A sum of squares for three coupled anharmonic coordinates

(a) A particle in three dimensions has H = −∇² + V with V = x⁴/4 + x²z²/4 + y⁴ + 4y²z² + 2z⁴ (ħ²/2m = 1). E₀ is its lowest energy. Enclose E₀ between a sum of squares and a Gaussian.
(b) As in (a), with V = x⁴ + x²z²/4 + y⁴ + 4y²z² + 2z⁴.
(c) As in (a), with V = 9x⁴ + x²z²/4 + y⁴ + 4y²z² + 2z⁴.

Bounds are rounded outwards (lower ones down, upper ones up). Gaps and percentages come from the rounded numbers as printed.

(a) For any real vector field W, H = ΣAᵢ†Aᵢ + U with Aᵢ = ∂ᵢ + Wᵢ and U = V + div W − |W|². So E₀ ≥ min U.

W = (x, y, z) has div W = 3 and |W|² = x² + y² + z², so
  U = x⁴/4 + x²z²/4 + y⁴ + 4y²z² + 2z⁴ − x² − y² − z² + 3
    = (1/4)(x² + z²/2 − 2)² + (y² + z² − 1/2)² + (15/16)(z² − 4/15)² + 2y²z² + z² + 101/60
and E₀ ≥ 101/60 > 1.68.

W = (2x/3, 4y/3, 5z/3) has div W = 11/3 and |W|² = 4x²/9 + 16y²/9 + 25z²/9, so
  U = x⁴/4 + x²z²/4 + y⁴ + 4y²z² + 2z⁴ − 4x²/9 − 16y²/9 − 25z²/9 + 11/3
    = (1/4)(x² + z²/2 − 8/9)² + (y² + 5z²/4 − 8/9)² + (3/8)(z² − 4/9)² + 3y²z²/2 + 211/81
and E₀ ≥ 211/81 > 2.60.

Upper bound. Let ψ² be Gaussian with variances (α, β, δ) and mean 0, so that its kinetic energy is 1/(4α) + 1/(4β) + 1/(4δ). Here ⟨V⟩ = 3α²/4 + αδ/4 + 3β² + 4βδ + 6δ². With α = 1/2, β = 1/4 and δ = 1/4, E₀ ≤ (1/2 + 1 + 1) + (3/16 + 1/32 + 3/16 + 1/4 + 3/8) = 113/32 < 3.54.

So 2.60 ≤ E₀ ≤ 3.54, a gap of 27% of the zero-point energy. Numerically (uncertified) E₀ ≈ 3.438. On the same scale the lower bounds 1.68 and 2.60 miss it by 51% and 24%, and the upper by 3.0%.

(b) W = (x, y, z) has div W = 3 and |W|² = x² + y² + z², so
  U = x⁴ + x²z²/4 + y⁴ + 4y²z² + 2z⁴ − x² − y² − z² + 3
    = (x² + z²/8 − 1/2)² + (y² + z² − 1/2)² + (63/64)(z² + 4/63)² + 2y²z² + 629/252
and E₀ ≥ 629/252 > 2.49.

W = (x, 4y/3, 5z/3) has div W = 4 and |W|² = x² + 16y²/9 + 25z²/9, so
  U = x⁴ + x²z²/4 + y⁴ + 4y²z² + 2z⁴ − x² − 16y²/9 − 25z²/9 + 4
    = (x² + z²/8 − 1/2)² + (y² + 5z²/4 − 8/9)² + (27/64)(z² − 124/243)² + 3y²z²/2 + 6233/2187
and E₀ ≥ 6233/2187 > 2.85.

Upper bound. Here ⟨V⟩ = 3α² + αδ/4 + 3β² + 4βδ + 6δ². With α = 1/3, β = 1/3 and δ = 1/4, E₀ ≤ (3/4 + 3/4 + 1) + (1/3 + 1/48 + 1/3 + 1/3 + 3/8) = 187/48 < 3.90.

So 2.85 ≤ E₀ ≤ 3.90, a gap of 28% of the zero-point energy. Numerically (uncertified) E₀ ≈ 3.818. On the same scale the lower bounds 2.49 and 2.85 miss it by 35% and 25%, and the upper by 2.1%.

(c) W = (3x/2, 3y/2, 3z/2) has div W = 9/2 and |W|² = 9x²/4 + 9y²/4 + 9z²/4, so
  U = 9x⁴ + x²z²/4 + y⁴ + 4y²z² + 2z⁴ − 9x²/4 − 9y²/4 − 9z²/4 + 9/2
    = 9(x² − z²/24 − 1/8)² + (y² + z² − 9/8)² + (63/64)(z² − 1/21)² + x²z² + 2y²z² + 1385/448
and E₀ ≥ 1385/448 > 3.09.

W = (2x, 4y/3, 5z/3) has div W = 5 and |W|² = 4x² + 16y²/9 + 25z²/9, so
  U = 9x⁴ + x²z²/4 + y⁴ + 4y²z² + 2z⁴ − 4x² − 16y²/9 − 25z²/9 + 5
    = 9(x² − y²/36 + z²/72 − 2/9)² + (143/144)(y² + 361z²/286 − 136/143)² + (119/286)(z² − 145/357)² + x²y²/2 + 3y²z²/2 + 7687/2142
and E₀ ≥ 7687/2142 > 3.58.

Upper bound. Here ⟨V⟩ = 27α² + αδ/4 + 3β² + 4βδ + 6δ². With α = 1/6, β = 1/3 and δ = 1/4, E₀ ≤ (3/2 + 3/4 + 1) + (3/4 + 1/96 + 1/3 + 1/3 + 3/8) = 485/96 < 5.06.

So 3.58 ≤ E₀ ≤ 5.06, a gap of 30% of the zero-point energy. Numerically (uncertified) E₀ ≈ 4.951. On the same scale the lower bounds 3.09 and 3.58 miss it by 38% and 28%, and the upper by 2.2%.